Weighted clusters for the mixed-field Ising antiferromagnet on the line graph of the Cairo pentagonal lattice, J = (1, 1, 1, 1), g = 1.2, h = 2

Spins 1/2 with Pauli matrices X, Y, Z sit on the infinite line graph of the Cairo pentagonal lattice (a site on each of its bonds, with two sites joined if those bonds meet). Its 2D cell has ten sites (A1 to A8, B1, B2), and B2(−1,0) is B2 shifted by (−1,0) cells. Each cell's 24 bonds form four symmetry classes:
class 1, J₁ = 1: A1–A5, A1–A8, A2–A3, A2–A6, A3–A4, A4–A6, A5–A7, A7–A8 (making squares)
class 2, J₂ = 1: A1–A7, A2–A4, A3–A6, A5–A8 (making dimers)
class 3, J₃ = 1: A1–B1, A2–B1, A3–B2(−1,0), A4–B1(0,−1), A5–B2, A6–B2, A7–B1(1,0), A8–B2(0,1) (making four-arm stars)
class 4, J₄ = 1: A1–A2, A3–A5(−1,0), A4–A7(−1,−1), A6–A8(0,−1) (making dimers)
H = Σ J ZᵢZⱼ − h Σ Xᵢ − g Σ Zᵢ counts each bond once, with g = 1.2 and h = 2. Bound the ground-state energy per site, e.

Bounds are rounded outwards (lower ones down, upper ones up). Unless stated otherwise, gaps and percentages come from the printed numbers.

Let z₁, z₂, z₃, z₄ be the means of ⟨ZZ⟩ over each class, x(A), x(B) those of ⟨X⟩ over each letter's sites and m(A), m(B) those of ⟨Z⟩ over each letter's sites. Then e = 0.8 z₁ + 0.4 z₂ + 0.8 z₃ + 0.4 z₄ − 1.6 x(A) − 0.4 x(B) − 0.96 m(A) − 0.24 m(B). A site's X term anticommutes with its half of its bonds plus its Z term, of norm 3.7 at an A site and 3.2 at a B site. Their squares add, so e ≥ −(4/5)√(2² + 3.7²) − (1/5)√(2² + 3.2²) ≥ −4.1195.

Any state bounds e from above. These repeat a unit along the given cell vectors, perhaps with commuting or disjoint gates on top, so that interval arithmetic can evaluate them on the infinite lattice.
optimized unit | repeated by | e ≤
ten unentangled spins | (1,0) (0,1) | −2.1075
ten spins with 24 commuting gates exp(−iθSᶻSᶻ), one a bond, in local axes | (1,0) (0,1) | −2.2988
one 15-site and one 5-site cluster | (1,0) (0,2) | −2.2525
one 16-site and one 4-site cluster joined by four 4-site gates | (1,1) (1,−1) | −2.3066

For Anderson's cluster bound, spread one cell's total couplings, 8 for z₁, 4 for z₂, 8 for z₃, 4 for z₄, −16 for x(A), −4 for x(B), −9.6 for m(A) and −2.4 for m(B), over the matching terms in a cluster, to make an operator W. Averaged over its symmetry copies, ⟨W⟩ = 10e in the ground state, so e ≥ λ/10 for its lowest eigenvalue λ. The weights can be tuned, and other terms added with weights that cancel over equivalent places, since neither changes that average. These are four of 34 clusters tried with tuned weights, each the best trade-off of bound and simplicity in its size range, except IV, picked as a weaker contrast:
I, A1 with its five neighbours and one further site: A1, A8, A5, A7, B1, A2, A4(0,1)
II, a triangle with six of its eight neighbours: A1, A2, B1, A5, A6, A3, A8, A4, A7
III, a triangle with its eight neighbours: A1, A2, B1, A5, A6, A3, A8, A4, A7, A4(0,1), A7(−1,0)
IV, a pentagon with six of its seven neighbours: A1, A2, A6, B2, A5, A4, A7, A3, A8, A3(1,0), A8(0,−1)

The table has certified lower bounds on e, with the number of free weights in brackets. The gap is from a row's best bound to the best trial state's energy, relative to that energy's magnitude, 2.3066.
cluster | sites | bonds by class | equal weights | tuned weights | added pair terms | added three-site terms | gap | seconds
I | 7 | 4+2+3+1 | −2.4884 | −2.3507 (16) | −2.3349 (49) | −2.3346 (103) | 1.2% | 3
II | 9 | 8+4+2+1 | −2.4988 | −2.3424 (10) | −2.3388 (27) | not run | 1.4% | 0.7
III | 11 | 8+4+4+2 | −2.4171 | −2.3274 (14) | −2.3217 (59) | not run | 0.65% | 9
IV | 11 | 8+4+4+3 | −2.4137 | −2.3354 (14) | −2.3197 (59) | not run | 0.57% | 7
On IV, tuned weights close 73% of the gap from −2.4137 and added pair terms 15%.

Number the sites of II from 1 to 9. Each row's terms share its weight evenly.
for | terms | equal weight | mean in a ground state of that W | tuned weight
z₁ | 1–4, 2–5 | 2 | −0.193 | 3.2
z₁ | 1–7, 2–6 | 2 | −0.193 | 3.2
z₁ | 4–9, 5–8 | 2 | −0.015 | 0.8
z₁ | 6–8, 7–9 | 2 | −0.015 | 0.8
z₂ | 1–9, 2–8 | 2 | −0.193 | 3.2
z₂ | 4–7, 5–6 | 2 | −0.015 | 0.8
z₃ | 1–3, 2–3 | 8 | −0.220 | 8
z₄ | 1–2 | 4 | −0.429 | 4
x(A) | 1, 2 | −4 | 0.777 | −15.4
x(A) | 4, 5 | −4 | 0.916 | −0.2
x(A) | 6, 7 | −4 | 0.916 | −0.2
x(A) | 8, 9 | −4 | 0.916 | −0.2
x(B) | 3 | −4 | 0.767 | −4
m(A) | 1, 2 | −2.4 | −0.170 | −7.2
m(A) | 4, 5 | −2.4 | 0.300 | −0.8
m(A) | 6, 7 | −2.4 | 0.300 | −0.8
m(A) | 8, 9 | −2.4 | 0.300 | −0.8
m(B) | 3 | −2.4 | 0.561 | −2.4
Equal weights let m(A) be −0.170 on site 1 but 0.300 on the equivalent site 4. Tuning gives these two terms the weights −3.6 and −0.40, and both means become 0.141 in a mixture of the tuned W's lowest states. With these rounded weights, interval Cholesky factorization proves W ≥ −23.4244, so e ≥ −2.3425. The table's −2.3424 comes from a separate certificate, with the weights tuned to seven decimals.

That optimum still tells apart operators that the lattice makes equivalent. Added terms equalize the sets (a) and (b) in turn, each the best of up to four tried, using four of the 17 further free weights.
set | added terms | mean just before its turn | weight
(a) | Y₁Y₄, Y₂Y₅ | 0.164 | −0.197
(a) | Y₁Y₇, Y₂Y₆ | 0.164 | −0.197
(a) | Y₄Y₉, Y₅Y₈ | 0.268 | 0.197
(a) | Y₆Y₈, Y₇Y₉ | 0.268 | 0.197
(b) | Y₁Y₉, Y₂Y₈ | 0.165 | −0.197
(b) | Y₄Y₇, Y₅Y₆ | 0.267 | 0.197
The 18 earlier weights are now 3.024, 3.024, 0.976, 0.976, 3.024, 0.976, 8, 4, −15.277, −0.241, −0.241, −0.241, −4, −7.046, −0.851, −0.852, −0.851, −2.4. With this rounding, W ≥ −23.3893, so e ≥ −2.3390, a gain of 0.0035. With unrounded weights, the two steps bring 61% and 39% of the gain. The table's −2.3388 comes from a separate certificate, with all 27 free weights tuned to seven decimals.

The best lower bound is the table's entry for IV with added pair terms, whose certificate isn't printed. So −2.3197 ≤ e ≤ −2.3066, which is 0.1991 to 0.2122 below the unentangled state's −2.1075. Diagonalizing 10 sites with periods (1,0) (0,1) gives an uncertified −2.3092.
uncertified mean | optimum of cluster IV | best trial state | difference × coefficient in e
z₁ | −0.1152 | −0.1098 | 0.0043
z₂ | −0.1316 | −0.1114 | 0.0081
z₃ | −0.1432 | −0.1397 | 0.0028
z₄ | −0.1592 | −0.1182 | 0.0164
x(A) | 0.9079 | 0.9175 | −0.0154
x(B) | 0.8925 | 0.8985 | −0.0024
m(A) | 0.1407 | 0.1425 | −0.0017
m(B) | 0.2165 | 0.2123 | 0.0010
The last column adds up to 0.0131, which is cluster IV's gap.

Retuning cluster III, without added terms, at other values of h gives these bounds, beside some of its uncertified means:
h | e ≥ | x(A) | x(B)
0.5 | −1.1521 | 0.52 | 0.46
1 | −1.4824 | 0.77 | 0.72
1.5 | −1.8882 | 0.86 | 0.83
2.5 | −2.7847 | 0.93 | 0.92
3 | −3.2527 | 0.95 | 0.94
4 | −4.2078 | 0.96 | 0.96
Used as a trial state at another h, the original ground state has energy e + (−0.8 x(A) − 0.2 x(B))(h − 2), which can't be below that row's bound. Since e ≤ −2.3066, h = 3 gives 0.8 x(A) + 0.2 x(B) ≤ (−3.2527 + 2.3066)/(−1) ≤ 0.947 and h = 1.5 gives 0.8 x(A) + 0.2 x(B) ≥ (−1.8882 + 2.3066)/0.5 ≥ 0.836.